A particle in a convex pentagon

The vertices are A(0, 0), B(5, 1), C(6, 4), D(3, 5) and E(0, 1). Bound the lowest eigenvalue λ of the continuum −∇² with hard walls.

Bounds are rounded outwards (lower ones down, upper ones up), and mean energies are rounded up. Gaps and errors come from the printed bounds.

Each side has a linear function d that vanishes on it, and a point's distance from it is d/|∇d|.

side | function | length | value at (7/2, 5/2) | length/distance
AB | d₁ = 5y − x | √26 | 9 | 26/9
BC | d₂ = y + 14 − 3x | √10 | 6 | 5/3
CD | d₃ = 18 − x − 3y | √10 | 7 | 10/7
DE | d₄ = 4x + 3 − 3y | 5 | 19/2 | 50/19
EA | d₅ = x | 1 | 7/2 | 2/7

The area is S = 17.5, the perimeter P = 17.4236, and the last column adds up to Q = 8.9014. As 5d₁ + 17d₂ + 14d₄ = 280, the inradius is R ≤ 280/(5√26 + 17√10 + 70) ≤ 1.876. With j = 2.4048255… the first zero of J₀, the classical inequalities for convex regions give:

name | inequality | bound
Hersch | λ ≥ (π/2R)² | 0.7010
Makai | λ ≥ (πP/4S)² | 0.6114
Faber–Krahn | λ ≥ πj²/S | 1.038
Pólya–Szegő | λ ≤ j²Q/2S | 1.471
Pólya | λ ≤ (πP/2S)² | 2.446

Next, |∇ψ|² = (1/10)(∂xψ + 3∂yψ)² + (1/10)(3∂xψ − ∂yψ)². The longest chords in these directions are (11/7)×(1, 3) (between D and (10/7, 2/7)) and (4/3)×(3, −1) (between B and (1, 7/3)). On a chord t×v, the squared derivative along v costs at least π²/t², so λ ≥ π²(49/1210 + 9/160) ≥ 0.9548.

Barta's bound is the infimum of −∇²φ/φ for a positive φ. With φ = d₁^0.8 d₂^0.5 d₃^0.8 d₄^0.7 d₅^0.4 that ratio is

4.16/d₁² + 2.5/d₂² + 1.6/d₃² + 5.25/d₄² + 0.24/d₅² − 6.4/(d₁d₂) + 17.92/(d₁d₃) + 21.28/(d₁d₄) + 0.64/(d₁d₅) + 10.5/(d₂d₄) + 1.2/(d₂d₅) − 5.6/(d₃d₄) + 0.64/(d₃d₅) − 2.24/(d₄d₅).

Exact Bernstein coefficients on 23 triangles show it to be at least 0.764. At (3.4, 2.8), where d = (10.6, 6.6, 6.2, 8.2, 3.4), it is 0.7660. This bound is below Faber–Krahn's.

Crouzeix–Raviart elements prove λ₂ ≥ 2.52, so Temple's bound is mean − variance/(2.52 − mean). The trial states are d₁d₂d₃d₄d₅ times a polynomial. The mean energy and variance below belong to the polynomial that is best for Temple, and Rayleigh's upper bound has its own.

degree | terms | mean | variance | Temple | Rayleigh | gap/Rayleigh | time
0 | 1 | 1.290 | 0.266 | 1.073 | 1.290 | 17% | 7 ms
1 | 3 | 1.280 | 0.157 | 1.153 | 1.276 | 9.6% | 8 ms
2 | 6 | 1.260 | 0.0568 | 1.214 | 1.259 | 3.6% | 10 ms
4 | 15 | 1.258 | 0.0371 | 1.228 | 1.257 | 2.3% | 20 ms
6 | 28 | 1.2566 | 0.0224 | 1.238 | 1.256 | 1.4% | 30 ms
8 | 45 | 1.257 | 0.016 | 1.244 | 1.255836 | 0.94% | 50 ms

Lehmann–Goerisch with 656 quintic finite-element functions gives 1.255783 ≤ λ ≤ 1.255785. Measured from the latter, Temple's error at degree 8 is about 230 times Rayleigh's. At E, with 143.1°, ψ grows as r^1.26, but these polynomials as r².